A spin glass with local fields on the square lattice, repeating every 30 sites

The infinite square lattice consists of the integer points (x, y), with metric R² = x² + y². Spins σ = ±1 have H = −Σ J σσ′ − Σ η σ, with bonds on the pairs at R² = 1. The couplings have periods (6,0) and (0,5). Counting x from 0 along each row, the rows y = 0 to 4 of a cell are abcdef, ghijkl, mnopqr, stuvwx, yzABCD. Two letters name a bond, which may cross into the next cell. Unless listed, J = 1 and η = 0.

Sample 1: J = −1 on cd, cA, de, gm, io, lr, uA; η = −1 on h, v, A, C; η = 1 on e, i, l; η = −2 on t, w; η = 2 on j.
Sample 2: J = −1 on de, gh, kl, ou, pq, rx, wC, zA, CD; η = −1 on e, t; η = 2 on d, k, m, x, A.
Sample 3: J = −1 on de, fl, wx; η = 1 on a, c; η = −2 on r, w.
Sample 4: J = −1 on bc, gl, hi, hn, jp, kq, uA, wC, yz, yD, BC; η = 1 on a, c, s, z; η = −2 on g, l, v; η = 2 on h, p, t, y.

Bound each sample's ground-state energy per cell, E₀, over all configurations of the infinite lattice.

Per cell, E = −S + 2W, where S is the sum of the strengths |J| and |η|, and W is that sum over the broken (positive) terms. A loop with a negative product of J, or a path [a…b] with a negative product of J and its two end fields, must break one of these terms. If such loops and paths are weighted so that those through each term add to at most its strength, their total weight is at most W. Those tried here repeat no letter, paths have at most 6 terms, and loops must close in the infinite lattice.

Sample 1 has S = 73. Its shortest candidates have 3 terms ([eC], [hi]), and the best weights give W ≥ 2. Breaking eC, hi in every cell would pay for these, but gives bcAz no break. Allowing up to 4, 5, 6, 8 terms (19, 46, 162, 248 candidates) gives 8, 9, 19/2, 10.
The certificate puts weight 1 on [eC], [hi], bcAz, cdji, ghnm, klrq, [jpv], [tuA], [lfDxw], afedBCDy. So E₀ ≥ −73 + 2·10 = −53.
Setting σ = +1 only on a, b, c, e, f, g, h, i, j, k, l breaks ay, bz, dj, eC, fD, hn, jp, kq, uA, h (a single letter is a field), so W = 10 and E₀ = −53. The shortest loops and paths proved 20% of W.

Sample 2 has S = 72. Its shortest candidate has 3 terms ([ek]), and the best weights give W ≥ 1. Breaking ek in every cell would pay for it, but gives abhg no break. Allowing up to 4, 5 terms (23, 30 candidates) gives 9, 10.
The certificate puts weight 1 on [ek], abhg, efDC, jkqp, opvu, qrxw, tuAz, vwCB, [mnt], [klgm]. So E₀ ≥ −72 + 2·10 = −52.
Setting σ = −1 only on e, C breaks ef, ek, gh, kl, ou, pq, rx, zA, BC, t, so W = 10 and E₀ = −52. The shortest loops and paths proved 10% of W.

Sample 3 has S = 66. Its shortest candidates have 4 terms ([rxw], aflg, deCB, dekj, eflk, qrxw, wxDC), and the best weights give W ≥ 3. Breaking de, fl, wx in every cell would pay for these, but gives [agmr] no break. Allowing up to 5, 6 terms (9, 39 candidates) gives 4, 5.
The certificate puts weight 1 on deCB, eflk, wxDC, [aglr], [cAuvw]. So E₀ ≥ −66 + 2·5 = −56.
Setting σ = −1 on the whole cell breaks de, fl, wx, a, c, so W = 5 and E₀ = −56. The shortest loops and paths proved 60% of W.

Sample 4 has S = 78. Its shortest candidates have 3 terms ([ag], [gh], [gl], [pv], [yz]), and the best weights give W ≥ 4. Breaking pv, yz, g in every cell would pay for these, but gives aflg no break. Allowing up to 4, 5 terms (31, 71 candidates) gives 13, 14.
The certificate puts weight 1 on [ag], [gl], [pv], [yz], afDy, bcAz, deCB, ijpo, klrq, uvBA, wxDC, [cih], [hnt], [pqwv]. So E₀ ≥ −78 + 2·14 = −50.
Setting σ = −1 only on c, d, e, f, i, j, k, l, C, D breaks af, cA, dB, hn, io, lr, uA, xD, yz, c, g, v, so W = 14 and E₀ = −50. The shortest loops and paths proved 29% of W.

All this took 0.2 s, with the cell's loops and paths already listed.